Temple and Schur bounds for Fe₃ as a triangle

All 3 sites are Fe³⁺ (s = 5/2). H = Σ J Sᵢ·Sⱼ over 3 bonds (model values, cm⁻¹):
J = 22 on 1–2
J = 20 on 1–3
J = 15 on 2–3
Bound E(S), the lowest energy of total spin S, and find the ground state's spin.

Bounds are rounded outwards (lower ones down, upper ones up), and the squared elements w and the terms of Schur's sum are rounded up. Errors and differences come from the printed numbers.

With S(…) summing spins, H is H₀ = 15 S₂·S₃ + 20 S₁·S(2,3) plus V = 2 S₁·S₂. If S(2,3) has spin a, H₀ has Kambe's levels ε = −2.5 a(a+1) + 10 S(S+1) − 218.75. Also 2 S₁·S₂ ≥ −2×(5/2)×(5/2 + 1) = −17.5.

By Weyl, a sector's nth level is at least its nth ε − 17.5; ρ is this bound for n = 2. Its first Kambe state has ⟨H⟩ = η ≥ E, where each bond of V adds J × projection factors × the dot product of the groups it joins. V's squared elements w to other states follow from 6j symbols, and only nonzero ones are listed. Temple gives E ≥ η − Σw/(ρ − η) if η < ρ. The Schur complement gives E ≥ L if L < ρ and Σ w/(ε − 17.5 − L) ≤ η − L.

S = 3/2, 4 multiplets: a = 4 at ε = −231.25, 3 at −211.25, 2 at −196.25, 1 at −186.25.
  η = −231.25 + 2×(1/2)×(−25/2) = −243.75, and ρ = −228.75.
  To a = 3 at −211.25: w = 2²×75/28 < 10.72
  Temple: E ≥ −243.75 − 10.72/15 ≥ −244.465.
  Schur: L = −244.434 works, as 10.72/15.684 ≤ 0.6835 ≤ 0.684.

S = 1/2, 2 multiplets: a = 3 at ε = −241.25, 2 at −226.25.
  η = −241.25 + 2×(1/2)×(−10) = −251.25, and ρ = −243.75.
  To a = 2 at −226.25: w = 2²×27/16 = 6.75
  Temple: E ≥ −251.25 − 6.75/7.5 ≥ −252.150.
  Schur: L = −252.063 works, as 6.75/8.313 ≤ 0.812 ≤ 0.813.

Diagonalization certifies −244.19907 ≤ E(3/2) ≤ −244.19906. Errors from that upper end, relative to η − E ≈ −243.75 + 244.19906 = 0.44906, with Schur and Ritz keeping the lowest Kambe states exactly:
  Weyl: ≥ −248.75 (1013%)
  Temple: ≥ −244.465 (59%)
  1 state: ≥ −244.434 (52%), ≤ −243.75 (100%)
  2 states: ≥ −244.2032 (0.92%), ≤ −244.188 (2.5%)
  3 states: ≥ −244.19913 (0.016%), ≤ −244.19890 (0.036%)
Second-order perturbation theory, −243.75 − 10.72/20 ≈ −244.286, is too low by 19% of η − E.

For other spins Weyl gives E(5/2) ≥ −223.75 from a = 5, E(7/2) ≥ −153.75 from a = 5, E(9/2) ≥ −63.75 from a = 5, and no less for the rest. So S = 1/2 is lowest, by between −244.19907 + 251.25 = 7.05093 and −244.19906 + 252.063 = 7.86394 cm⁻¹.